Raising a lower bound with batches of operators: two C–Cl σ bonds of chloroform

Chloroform (CHCl₃, SMILES ClC(Cl)Cl, with its heavy atoms numbered from the left). Bond lengths in Å: C–Cl3, C–Cl4 1.77. We keep 4 electrons in 4 localized RHF/6-31G orbitals, and freeze the other 54. Filled in the mean field: 1 = σ(C–Cl3), 2 = σ(C–Cl4). Empty: 3 = σ*(C–Cl3), 4 = σ*(C–Cl4).

Let a_p and b_p remove an up and a down electron from orbital p, and E_pq = a_p†a_q + b_p†b_q. Then H = Σ h_pq E_pq + ½ Σ (pq|rs) (E_pq E_rs − δ_qr E_ps) is defined by these rounded integrals, with h_pq = h_qp and (pq|rs) = (qp|rs) = (rs|pq). Any others are set to zero. That can drop small repulsion integrals, apart from their mean field, which we add to h. With that and the rounding, this H is only a model of the active space. Energies are in millihartree.
h11 = −2143, h22 = −2142, h33 = −1416, h44 = −1416, h12 = −132, h13 = −203, h14 = −36, h23 = −36, h24 = −203, h34 = −36
(11|11) = 605, (11|22) = 353, (11|33) = 532, (11|44) = 363, (22|22) = 605, (22|33) = 363, (22|44) = 532, (33|33) = 516, (33|44) = 377, (44|44) = 516
(12|12) = 14, (13|13) = 140, (14|14) = 16, (23|23) = 16, (24|24) = 140, (34|34) = 22
(11|12) = 19, (11|13) = 24, (11|14) = −3, (11|23) = 26, (11|24) = 95, (11|34) = 6, (22|12) = 20, (22|13) = 95, (22|14) = 26, (22|23) = −3, (22|24) = 24, (22|34) = 6, (33|12) = 15, (33|13) = 44, (33|14) = −3, (33|23) = 17, (33|24) = 104, (33|34) = −2, (44|12) = 15, (44|13) = 104, (44|14) = 17, (44|23) = −3, (44|24) = 44, (44|34) = −2
(12|13) = 13, (12|14) = 12, (12|23) = 12, (12|24) = 13, (12|34) = 14, (13|14) = 6, (13|23) = −2, (13|24) = 49, (13|34) = −8, (14|23) = 11, (14|24) = −2, (14|34) = 16, (23|24) = 6, (23|34) = 16, (24|34) = −8

E₀ is the lowest energy of this finite-basis H for N↑ = 2 up and N↓ = 2 down electrons. Write u_p = a_p†a_p and d_p = b_p†b_p for the occupations. ⟨H⟩ is linear in the moments, the expectation values of normal-ordered products, which make up the reduced density matrices (RDMs). As H is real, we can take the state to be real, so that a product and its adjoint have the same moment. We also average every state over exchanging up and down, so that ⟨d1⟩ = ⟨u1⟩ and so on. Minimizing ⟨H⟩ over all values of the moments that meet a chosen set of necessary conditions is a semidefinite program, and gives a lower bound (the variational 2-RDM method, or bootstrap).

The N-representability conditions that we impose are:
- Sum rules: ⟨(N↑ − 2)X⟩ = ⟨(N↓ − 2)X⟩ = 0, where X is 1, a_p†a_q or b_p†b_q.
- Box bounds: a product of occupations has a moment between 0 and 1, and any other moment is within ±0.5.
- ⟨A†A⟩ ≥ 0 for each single operator A that is a product of one or two creators or annihilators.
- The square O†O has ⟨O†O⟩ ≥ 0 for every real combination O of the operators in a chosen basis, so that their moment matrix ⟨A†B⟩ is positive semidefinite. It has a block for each way of changing N↑ and N↓, up to exchanging them: a†a (with b†b and 1), a†b, aa, ba, a†a†, a†b†, a and a†. Complete blocks give the P (pair), Q (hole pair) and G (particle–hole) conditions.

This H is small enough to diagonalize, so we do that first. To make a trial state, we take the main kets of the exact lowest state, and optimize and round their amplitudes. This trial state, which we don't normalize, gives an upper bound. In its kets, pq creates the singlet pair a_p†b_q† + a_q†b_p†, and pp creates a_p†b_p†.
ψ = 500|11 22⟩ − 49|11 44⟩ − 49|22 33⟩ − 8|13 24⟩ + 6|33 44⟩ + 5|12 34⟩ − 4|11 33⟩ − 4|22 44⟩ − 3|12 33⟩ − 3|12 44⟩ − 2|11 34⟩ − 2|22 34⟩
Its energy is U ≈ −6007.751, and its correlation energy, counted from its first ket, is 32. The orbitals hold 1.98, 1.98, 0.02 and 0.02 electrons. By the gap we mean U minus the lower bound, and by a gain or loss a rise or fall of the lower bound. We also solve with complete blocks beforehand, and use that bound and E₀ to judge our progress and decide when to stop.

We start from the 70 operators that come nearest to annihilating ψ, and add 4 by a quick search that, after each solve, takes the candidate with the highest estimated gain per operator. That gives this basis:
Complete blocks: aa
Block a†a: all but the constant, u1, u2, a3†a1, a3†a2, a4†a1, a4†a2, d1, d2, b3†b1, b3†b2, b4†b1 and b4†b2
Block a†b: all but a3†b1, a3†b2, a4†b1 and a4†b2
Block ba: all but b2a1 and b1a2
Block a†a†: all but a3†a4†
Block a†b†: all but a3†b3†, a4†b3† and a4†b4†
Block a: a3, a4
Block a†: a1†, a2†
The bound is then −6061.0.

For a large molecule, one solve for each operator is too slow, so here we add batches of up to 4. A candidate is an operator or small group that would give its block a negative eigenvalue at the minimizer, and its square is that of the lowest eigenvector. In each round we shortlist up to 80 candidates, by cheap estimates that use ψ. Choices are made before rounding, and ties or very near ties are broken arbitrarily. Gains, losses and computed bounds follow from the rounded gaps, so a very small gain or loss shows as zero. Moments, matrix entries, weights and other diagnostics are each rounded from unrounded values, so they can disagree in the last digits, or show as zero when small. Numbers are computed in floating point unless they are called proved. Proved bounds are rounded outwards, and the windows between them come from the printed numbers, as do percentages. By the minimizer we mean the optimal moments, taken near their analytic centre if they aren't unique.

If a square averages to −v at the minimizer, forcing it up to zero should raise the bound by about kv²/2, where k is its stiffness. A new operator often gains more than that, since it allows other squares too. One extra solve gives the stiffness of every square: 1/k = gᵀ(∇²Φ)⁻¹g, where g is the gradient of that average with respect to the independent moments, and Φ = −μ Σ log det is the interior-point solver's barrier, summed over the blocks and scalar inequalities, at the central path's point with μ = gap/200.

Candidates can overlap, if they push the minimizer the same way. With C_ij = g_iᵀ(∇²Φ)⁻¹g_j, the overlap of two is C_ij/√(C_ii C_jj), and a batch's joint estimate is the maximum of w·v − wᵀCw/2 over weights w ≥ 0. We fill batches in several ways: by violation per operator, by estimate per operator, by whatever adds most to the joint estimate per operator, and by estimate within each of the two most promising blocks, if that gives a full batch that is new. We then solve again for each batch and keep the best. The gains of single candidates and pairs are shown only for comparison, and the pairs are mostly those with the lowest and highest overlaps.

The dual solution is a certificate: it writes ⟨H⟩ as the bound plus nonnegative terms, such as weighted squares. A term's slack is its value in ψ, so the slacks add up to the gap and show where the bound, or ψ, falls short. In a tight certificate, an operator's square can therefore have a large weight only if the operator nearly annihilates ψ. A certificate's split into squares isn't unique, so squares that we quote in different places can come from different splits.

Round 1. The gap is 53.2.
Terms with most slack, taking at most one from each block: the square of a1†b2† + 0.22 a2†b1† + 0.2 a3†b4† + 0.14 a2†b2† + … with weight 496 has 14; the square of a4a3 + 0.12 a2a1 + 0.08 a4a1 − 0.08 a3a2 + … with weight 648 has 7; the square of a1†b2 − a2†b1 − 0.13 a4†b4 + 0.13 a3†b3 + … with weight 270 has 6.
The off-diagonal moments that lower the minimizer's energy most, relative to ψ, are ⟨a1†b2†b4a3⟩ = −0.16 (−0.03 in ψ; coefficient 196 in ⟨H⟩, counting every term with this moment), ⟨a2†b2†b4a4⟩ = −0.17 (−0.10 in ψ; coefficient 280 in ⟨H⟩), ⟨a1†b1†b3a3⟩ = −0.17 (−0.10 in ψ; coefficient 280 in ⟨H⟩) and ⟨a1†a2†a4a3⟩ = −0.11 (−0.02 in ψ; coefficient 152 in ⟨H⟩).
The candidates in any of the batches:
add | lowest eigenvector of the enlarged matrix | eigenvalue −v | eigenvector's square in ψ | k | kv²/2 | gain
a3†a1 | 0.8 b2†b3 − 0.4 a3†a1 − 0.3 b2†b4 − 0.3 b1†b3 + … | −0.25 | 0.14 | 540 | 17 | 16.8
a4†a2 | 0.8 b1†b4 − 0.4 a4†a2 − 0.3 b1†b3 − 0.3 b2†b4 + … | −0.25 | 0.14 | 540 | 17 | 16.8
b3†b1 | 0.8 a2†a3 − 0.4 b3†b1 − 0.3 a2†a4 − 0.3 a1†a3 + … | −0.25 | 0.14 | 540 | 17 | 16.8
b4†b2 | 0.8 a1†a4 − 0.4 b4†b2 − 0.3 a1†a3 − 0.3 a2†a4 + … | −0.25 | 0.14 | 540 | 17 | 16.8
b2a1 | 0.6 b3a3 + 0.6 b4a4 − 0.5 b2a1 − 0.2 b4a3 + … | −0.39 | 0.21 | 400 | 30 | 12.2
b1a2 | 0.6 b3a3 + 0.6 b4a4 − 0.5 b1a2 − 0.2 b3a4 + … | −0.39 | 0.21 | 400 | 30 | 12.2
a3†b3† | 0.6 a1†b2† + 0.6 a2†b1† − 0.5 a3†b3† − 0.2 a1†b1† + … | −0.37 | 0.21 | 200 | 14 | 6.8
a3†b3†, a4†b4† | 0.6 a1†b2† + 0.6 a2†b1† − 0.4 a3†b3† − 0.4 a4†b4† + … | −0.62 | 0.26 | 160 | 31 | 12.2
a4†b3† | 0.7 a1†b2† + 0.7 a2†b1† + 0.2 a3†b4† + 0.2 a4†b3† + … | −0.030 | 0.052 | 6800 | 3.1 | 2.5
a4†b4† | 0.6 a1†b2† + 0.6 a2†b1† − 0.5 a4†b4† − 0.2 a2†b2† + … | −0.37 | 0.21 | 200 | 14 | 6.8
Some pairs of them:
one | other | overlap | gain from both
a3†a1 | a4†a2 | 0.01 | 34.4
a3†a1 | b3†b1 | 1.00 | 18.5
a3†a1 | a4†b4† | 0.00 | 28.3
b2a1 | b1a2 | 1.00 | 12.9
The batches:
filled by | candidates | sum of estimates | joint estimate | gain
most violated | b2a1; b1a2; a3†b3†; a4†b4† | 88 | 30 | 13.0
highest estimates | b2a1; b1a2; a3†a1; a4†a2 | 94 | 32 | 38.9
best joint estimate | b2a1; a4†b3†; a3†b3†, a4†b4† | 64.1 | 35 | 13.0
block a†a only | a3†a1; a4†a2; b3†b1; b4†b2 | 68 | 32 | 40.1
We keep a3†a1, a4†a2, b3†b1 and b4†b2. To see why b1†b3 and a3†a1 go together, note that b1†b3|22 33⟩ = a3†a1|11 22⟩. These kets have amplitudes −49 and 500 in ψ, so they cancel in b1†b3 + 0.098 a3†a1. Its square averages to 0.0010 in ψ, against 0.011 for b1†b3 alone. The new certificate has a3†a1 in the square of b1†b3 + 0.58 a1†a3 + 0.46 b2†b4 + 0.15 a3†a1 + …, with weight 348, and its cross terms with a3†a1 supply 104 of the coefficient 280 of ⟨a1†b1†b3a3⟩ in ⟨H⟩.

Round 2. The gap is 13.12.
The candidates in any of the batches:
add | eigenvector | −v | in ψ | k | kv²/2 | gain
a3†b1, a4†b2 | 0.7 a1†b3 + 0.7 a2†b4 − 0.2 a3†b1 − 0.2 a4†b2 + … | −0.044 | 0.019 | 7600 | 7.4 | 4.18
a3†b2 | 0.8 a1†b4 + 0.6 a2†b3 − 0.1 a3†b3 − 0.06 a3†b2 + … | −0.0028 | 0.0019 | 53000 | 0.21 | 0.48
a4†b1 | 0.8 a2†b3 + 0.6 a1†b4 − 0.1 a4†b4 − 0.06 a4†b1 + … | −0.0028 | 0.0019 | 53000 | 0.21 | 0.48
b2a1 | 0.9 b3a4 + 0.3 b4a3 + 0.1 b2a1 − 0.06 b3a3 + … | −0.019 | 0.015 | 31000 | 5.6 | 4.38
b1a2 | 0.9 b4a3 + 0.3 b3a4 + 0.1 b1a2 − 0.06 b3a3 + … | −0.019 | 0.015 | 31000 | 5.6 | 4.38
a3†b3† | 0.9 a1†b1† + 0.3 a2†b2† + 0.1 a3†b3† − 0.05 a2†b1† + … | −0.017 | 0.0025 | 39000 | 5.6 | 5.71
a4†b4† | 0.9 a2†b2† + 0.3 a1†b1† + 0.1 a4†b4† − 0.05 a2†b1† + … | −0.017 | 0.0025 | 39000 | 5.6 | 5.71
Some pairs of them:
one | other | overlap | gain from both
a3†b1, a4†b2 | a4†b1 | 0.06 | 4.79
a3†b1, a4†b2 | b2a1 | 0.76 | 4.71
a3†b2 | a3†b3† | 0.47 | 5.72
b2a1 | b1a2 | 1.00 | 5.47
The batches:
filled by | candidates | sum of estimates | joint estimate | gain
most violated | a3†b1, a4†b2; b2a1; b1a2 | 18.6 | 7.5 | 5.62
highest estimates | a3†b3†; a4†b4†; b2a1; b1a2 | 22.4 | 8.9 | 9.95
best joint estimate | a3†b3†; a4†b4†; a3†b1, a4†b2 | 18.6 | 10 | 10.85
block a†b only | a3†b1, a4†b2; a4†b1; a3†b2 | 7.82 | 7.4 | 5.59
We keep a3†b1, a4†b2, a3†b3† and a4†b4†. Note that a1†b3|22 33⟩ = −a3†b1|11 22⟩. These kets have amplitudes −49 and 500 in ψ, so they cancel in a1†b3 − 0.098 a3†b1. Its square averages to 0.00016 in ψ, against 0.010 for a1†b3 alone. The new certificate has a3†b1 in the square of a2†b4 + 0.99 a1†b3 − 0.14 a2†b3 − 0.13 a3†b1 + …, with weight 83, and its cross terms with a3†b1 supply 21 of the coefficient 44 of ⟨a1†b2†b3a4⟩ in ⟨H⟩.

Round 3. The gap is 2.274.
Terms with most slack: the square of a4†a3 + b4†b3 − a3†a4 − b3†b4 + … with weight 22 has 0.5; the square of b4a2 + b2a4 + 0.99 b3a1 + 0.99 b1a3 + … with weight 23 has 0.24.
The candidates in any of the batches:
add | eigenvector | −v | in ψ | k | kv²/2 | gain
1 | 0.5 a1†a3 + 0.5 a2†a4 + 0.5 b1†b3 − 0.04 + … | −0.0020 | 0.0022 | 73000 | 0.15 | 0.322
u1 | 0.5 b1†b3 + 0.5 a1†a3 + 0.5 a2†a4 − 0.04 u1 + … | −0.0020 | 0.0022 | 72000 | 0.14 | 0.324
u2 | 0.5 b2†b4 + 0.5 a2†a4 + 0.5 a1†a3 − 0.04 u2 + … | −0.0020 | 0.0022 | 72000 | 0.14 | 0.324
d1 | 0.5 a1†a3 + 0.5 b1†b3 + 0.5 b2†b4 − 0.04 d1 + … | −0.0020 | 0.0022 | 72000 | 0.14 | 0.324
d2 | 0.5 a2†a4 + 0.5 b2†b4 + 0.5 b1†b3 − 0.04 d2 + … | −0.0020 | 0.0022 | 72000 | 0.14 | 0.324
b2a1, b1a2 | 0.5 b4a3 + 0.5 b3a4 − 0.5 b4a4 − 0.5 b3a3 + … | −0.0022 | 0.00070 | 92000 | 0.22 | 0.253
a4†b3† | 0.7 a1†b2† + 0.7 a2†b1† + 0.2 a1†b1† + 0.04 a4†b3† + … | −0.0014 | 0.00087 | 130000 | 0.13 | 0.146
Some pairs of them:
one | other | overlap | gain from both
1 | b2a1, b1a2 | 0.08 | 0.490
u1 | d1 | 1.00 | 0.330
u2 | d2 | 1.00 | 0.330
The batches:
filled by | candidates | sum of estimates | joint estimate | gain
most violated | u1; u2; d1; d2 | 0.56 | 0.14 | 1.142
highest estimates | 1; u1; u2; d1 | 0.57 | 0.14 | 1.142
best joint estimate | 1; b2a1, b1a2; a4†b3† | 0.50 | 0.34 | 0.547
We keep u1, u2, d1 and d2.

With 12 operators added, the bound is −6008.883 and the gap is 1.132. We stop here, because little is left to gain in this way.

To judge what completing one block would gain, we can add up kv²/2 over the negative eigenvectors that it would have at the last minimizer:
block | lowest eigenvalue | Σ kv²/2 | gain
a†a | −0.00033 | 0.10 | 0.166
a†b | −0.00036 | 0.036 | 0.060
ba | −0.00066 | 0.017 | 0.033
a†a† | 0 | 0 | 0.000
a†b† | −0.000078 | 0.003 | 0.009
Completing every block, which gives all of P, Q and G, would leave a gap of 0.939. Adding the T1 and T2 conditions as well, ⟨O†O + OO†⟩ ≥ 0 for every cubic O, would leave 0.106.

The sum-of-squares certificate for the conditions that we chose, rounded to rational numbers and verified in exact arithmetic, proves E₀ ≥ −6008.884. These are some of its main squares:
weight | operator | slack
455 | a1†a3 + 0.55 b1†b3 + 0.19 a2†a4 + 0.13 a1†a4 + … | 0.11
450 | b2†b4 + 0.54 a2†a4 − 0.15 u2 + 0.13 b1†b3 + … | 0.11
360 | u4 + 0.99 u2 − 0.77 d1 − 0.72 d3 + … | 0.30
307 | a2†a4 + 0.18 a2†a3 − 0.16 a1†a4 − 0.15 d2 + … | 0.05
294 | b1†b3 + 0.19 b1†b4 − 0.16 b2†b3 + 0.15 d1 + … | 0.06
195 | a1†b3 + 0.41 a2†b4 + 0.24 a1†b1 + 0.21 a3†b3 + … | 0.03
Since a1†a3 takes an electron from the nearly empty σ*(C–Cl3), it nearly annihilates ψ, and its square averages to only 0.011 there.
Since b2†b4 takes an electron from the nearly empty σ*(C–Cl4), it nearly annihilates ψ, and its square averages to only 0.011 there.
Note that u2|11 22⟩ = d1|11 22⟩. So this ket of ψ is annihilated by u2 − d1. Its square averages to 0.019 in ψ, against 1.0 for u2 alone.

With the trial state, we have proved −6008.884 ≤ E₀ ≤ −6007.751, a window of 1.133, or 3.5% of ψ's correlation energy. Our earlier diagonalization gave E₀ ≈ −6007.856, so the lower bound is off by 1.028 and the upper by 0.105.